Which solvable potential comes closest to a power plus a logarithm?

In the continuum in three dimensions, H = −∇² + V(r) (ħ = 1, mass ½), with V(r) = r² + 0.2 ln r. With n radial nodes, bound the levels (n = 0, ℓ = 3), (n = 1, ℓ = 2), (n = 3, ℓ = 0) and (n = 0, ℓ = 6) by pointwise comparison with solvable potentials. Errors, in brackets, are relative to the kinetic energy.

Bounds are rounded outwards (lower ones down, upper ones up). Errors and the gap come from the printed numbers.

Let U be V plus the centrifugal term. If U − W ≥ c everywhere, min–max puts each level above c plus W's level, and U − W ≤ c puts it below. Each c is proved in interval arithmetic, for rounded parameters. Only some of the forms tried are listed. On each side the last is the best, leaving aside any that barely improves on a simpler one. Errors are measured from the middle of the node count's interval.

For n = 0, ℓ = 3, U = r² + 0.2 ln r + 12/r², and a validated node count gives 9.13830 < E < 9.13831, with a kinetic energy near 4.55.
- The pseudoharmonic form, W = s(s − 1)/r² + b²r², has the level b(4n + 2s + 1). With s = 3.95 and b = 1: W = 11.6525/r² + r² and U − W ≥ 0.2245, tightest at r ≈ 1.9. Adding 1·8.9 ≈ 8.9000 gives E ≥ 9.124 (0.31%).
- The Pöschl–Teller form, W = α²s(s − 1)/sinh²(αr) − α²b(b + 1) sech²(αr), has the level −α²(b − s − 2n)² if b > s + 2n. With α = 0.038, s = 3.98 and b = 700: W = 0.0171264176/sinh²(0.038r) − 708.5708 sech²(0.038r) and U − W ≥ 708.67212, tightest at r ≈ 1.6. Adding −(0.038·696.02)² ≈ −699.53691 gives E ≥ 9.1352 (0.068%).
- Oscillator, with s = 4 and b = 1.01: W = 12/r² + 1.0201r² and U − W ≤ 0.0605, tightest at r ≈ 2.2. Adding 1.01·9 ≈ 9.0900 gives E ≤ 9.151 (0.28%).
- From above, the search found no gain from moving s away from 4 in the oscillator form.
The gap is 0.35%. This is how far the two best curves lie from U:
r | 1.1 | 1.5 | 2 | 2.6 | 3.1
probability inside r | 2% | 13% | 48% | 86% | 98%
Pöschl–Teller, below | 0.0122 | 0.0004 | 0.0009 | 0.0042 | 0.0127
oscillator, above | 0.0658 | 0.0246 | 0.0023 | 0.0053 | 0.0274

For n = 1, ℓ = 2, U = r² + 0.2 ln r + 6/r², and a validated node count gives 11.13839 < E < 11.13840, with a kinetic energy near 5.55.
- Pseudoharmonic, with s = 2.95 and b = 1: W = 5.7525/r² + r² and U − W ≥ 0.1906, tightest at r ≈ 1.6. Adding 1·10.9 ≈ 10.9000 gives E ≥ 11.090 (0.87%).
- Pöschl–Teller, with α = 0.041, s = 2.98 and b = 603: W = 0.0099185724/sinh²(0.041r) − 612.240372 sech²(0.041r) and U − W ≥ 612.30391, tightest at r ≈ 2.8. Adding −(0.041·598.02)² ≈ −601.17253 gives E ≥ 11.1313 (0.13%).
- Oscillator, with s = 3 and b = 1.01: W = 6/r² + 1.0201r² and U − W ≤ 0.0605, tightest at r ≈ 2.2. Adding 1.01·11 ≈ 11.1100 gives E ≤ 11.171 (0.59%).

For n = 3, ℓ = 0, U = r² + 0.2 ln r, and a validated node count gives 15.1386 < E < 15.1387, with a kinetic energy near 7.55.
- Pseudoharmonic, with s = 0.95 and b = 1: W = −0.0475/r² + r² and U − W ≥ 0.025, tightest at r ≈ 0.69. Adding 1·14.9 ≈ 14.900 gives E ≥ 14.92 (2.9%).
- Pöschl–Teller, with α = 0.053, s = 0.98 and b = 364: W = −0.0000550564/sinh²(0.053r) − 373.20374 sech²(0.053r) and U − W ≥ 373.1308, tightest at r ≈ 0.47. Adding −(0.053·357.02)² ≈ −358.0444 gives E ≥ 15.086 (0.70%).
- Oscillator, with s = 1 and b = 1.01: W = 1.0201r² and U − W ≤ 0.0605, tightest at r ≈ 2.2. Adding 1.01·15 ≈ 15.1500 gives E ≤ 15.211 (0.96%).

For n = 0, ℓ = 6, U = r² + 0.2 ln r + 42/r², and a validated node count gives 15.194331 < E < 15.194332, with a kinetic energy near 7.55.
- Pseudoharmonic, with s = 6.95 and b = 1: W = 41.3525/r² + r² and U − W ≥ 0.28679, tightest at r ≈ 2.5. Adding 1·14.9 ≈ 14.90000 gives E ≥ 15.1867 (0.10%).
- Pöschl–Teller, with α = 0.021, s = 6.98 and b = 2282: W = 0.0184075164/sinh²(0.021r) − 2297.524446 sech²(0.021r) and U − W ≥ 2297.684329, tightest at r ≈ 2.9. Adding −(0.021·2275.02)² ≈ −2282.490756 gives E ≥ 15.19357 (0.010%).
- Oscillator, with s = 7 and b = 1.01: W = 42/r² + 1.0201r² and U − W ≤ 0.0605, tightest at r ≈ 2.2. Adding 1.01·15 ≈ 15.1500 gives E ≤ 15.211 (0.22%).

By these comparisons, the step from (n = 0, ℓ = 3) up to (n = 1, ℓ = 2) is between 1.980 and 2.036, which proves their order.